Ising model on the three-layer fcc(100) film: how to share the energy among clusters

The infinite three-layer fcc(100) film consists of the integer points (x, y, z) with x + y + z even and z = 0, 2 (type A) or 1 (type B), with metric R² = x² + y² + z². Each site has a spin σ = ±1, and H = Σ J σᵢσⱼ, counting each pair once, with couplings labelled by symmetry class.

class | R² | example | pairs per site
1 | 2 | (0,0,0) to (1,0,1), A–B | 8/3
1′ | 2 | (0,0,0) to (1,1,0), A–A | 4/3
1″ | 2 | (1,0,1) to (0,1,1), B–B | 2/3

Bound the ground-state energy per site, E₀, for (J₁, J₁′, J₁″) = (10, 7, 5) and (5, 4, 3).

With spatial averages C = ⟨σᵢσⱼ⟩, the energy per site is E = (8/3)J₁C₁ + (4/3)J₁′C₁′ + (2/3)J₁″C₁″. If a cluster's energy ε averages to E over its symmetry images, then E₀ ≥ min ε. Equal shares divide each coefficient by the number of such terms in the cluster. Optimized shares, from a linear program, move weight between terms that are congruent under the lattice's symmetries. Consistent marginals also allow differences of congruent products that are not in H, which average to zero too. Every bound is checked exactly on all states. The clusters need not be nested, and a site's letter also stands for its value.

sites | cluster | terms in C₁, C₁′, C₁″ | states up to symmetry
6 | a (0,0,0), b (1,1,0), c (1,0,1), d (0,1,1), e (0,0,2), f (1,1,2) | 8, 2, 1 | 21
9 | a (0,0,0), b (2,0,0), c (1,1,0), d (0,2,0), e (2,2,0), f (1,0,1), g (0,1,1), k (2,1,1), l (1,2,1) | 12, 4, 4 | 102
10 | a (0,0,0), b (2,0,0), c (1,1,0), d (0,2,0), e (2,2,0), f (1,0,1), g (0,1,1), k (2,1,1), l (1,2,1), m (1,1,2) | 16, 4, 4 | 204
13 | a (1,−1,0), b (0,0,0), c (2,0,0), d (1,1,0), e (0,−1,1), f (2,−1,1), g (1,0,1), k (0,1,1), l (2,1,1), m (1,−1,2), o (0,0,2), p (2,0,2), r (1,1,2) | 24, 8, 4 | 708

The 6-site cluster can be checked by hand. The table below lists its states up to symmetry and a flip of all spins, with their sums of the terms in C₁, C₁′, C₁″, and their energies.
For (10, 7, 5), equal shares for (C₁, C₁′, C₁″) are (10/3, 14/3, 10/3), which gives ε₁ ≥ −14.
For (5, 4, 3), equal shares are (5/3, 8/3, 2), which gives ε₂ ≥ −22/3.

abcdef | sums of its terms | 3ε₁ | 3ε₂
++++++ | 8, 2, 1 | 118 | 62
+++++− | 4, 0, 1 | 50 | 26
++++−− | 0, 2, 1 | 38 | 22
+++−++ | 0, 2, −1 | 18 | 10
+++−+− | 0, 0, −1 | −10 | −6
+++−−− | 0, 2, −1 | 18 | 10
++−−++ | −8, 2, 1 | −42 | −18
++−−+− | −4, 0, 1 | −30 | −14
+−+++− | 0, −2, 1 | −18 | −10
+−++−+ | 0, −2, 1 | −18 | −10
+−+−+− | 0, −2, −1 | −38 | −22
+−+−−+ | 0, −2, −1 | −38 | −22

For (10, 7, 5), take σ = +1 on type A and σ = −1 on type B. Its moments (C₁, C₁′, C₁″) are (−1, 1, 1), so E₀ ≤ −14. The table gives a lowest state of each cluster under equal shares, and its lower bounds. Gaps, in brackets, are relative to the ordering energy (a uniformly random configuration’s energy minus this one’s), 14. Consistent marginals gain nothing over optimized shares on these clusters. An entry “same” repeats the bound to its left.

sites | lowest state | equal | optimized
6 | ++−−++ | −14 | same
9 | ++−++−−−− | −134/9 (6.3%) | −14
10 | ++−++−−−−+ | −58/3 (38%) | −14
13 | ++++−−−−−++++ | −14 | same

So E₀ = −14. On 9 sites equal shares pick ++−++−−−−, which, averaged over the cluster's symmetries, gives ⟨cf⟩ = 1 but ⟨af⟩ = −1, although these are congruent.

For (5, 4, 3), take σ = −1 only where y ≡ 0 mod 2 (6-site cell). Its moments are (0, −1, −1), so E₀ ≤ −22/3. Gaps, in brackets, are relative to the ordering energy, 22/3. Consistent marginals gain nothing over optimized shares on these clusters.

sites | lowest state | equal | optimized
6 | +−+−+− | −22/3 | same
9 | ++−++−−−− | −70/9 (6.1%) | −22/3
10 | ++−++−−−−+ | −10 (36%) | −22/3
13 | +−−+++−+++−−+ | −22/3 | same

So E₀ = −22/3.

The linear programs for the two largest clusters took 0.05 s on 10 sites and 0.1 s on 13 sites.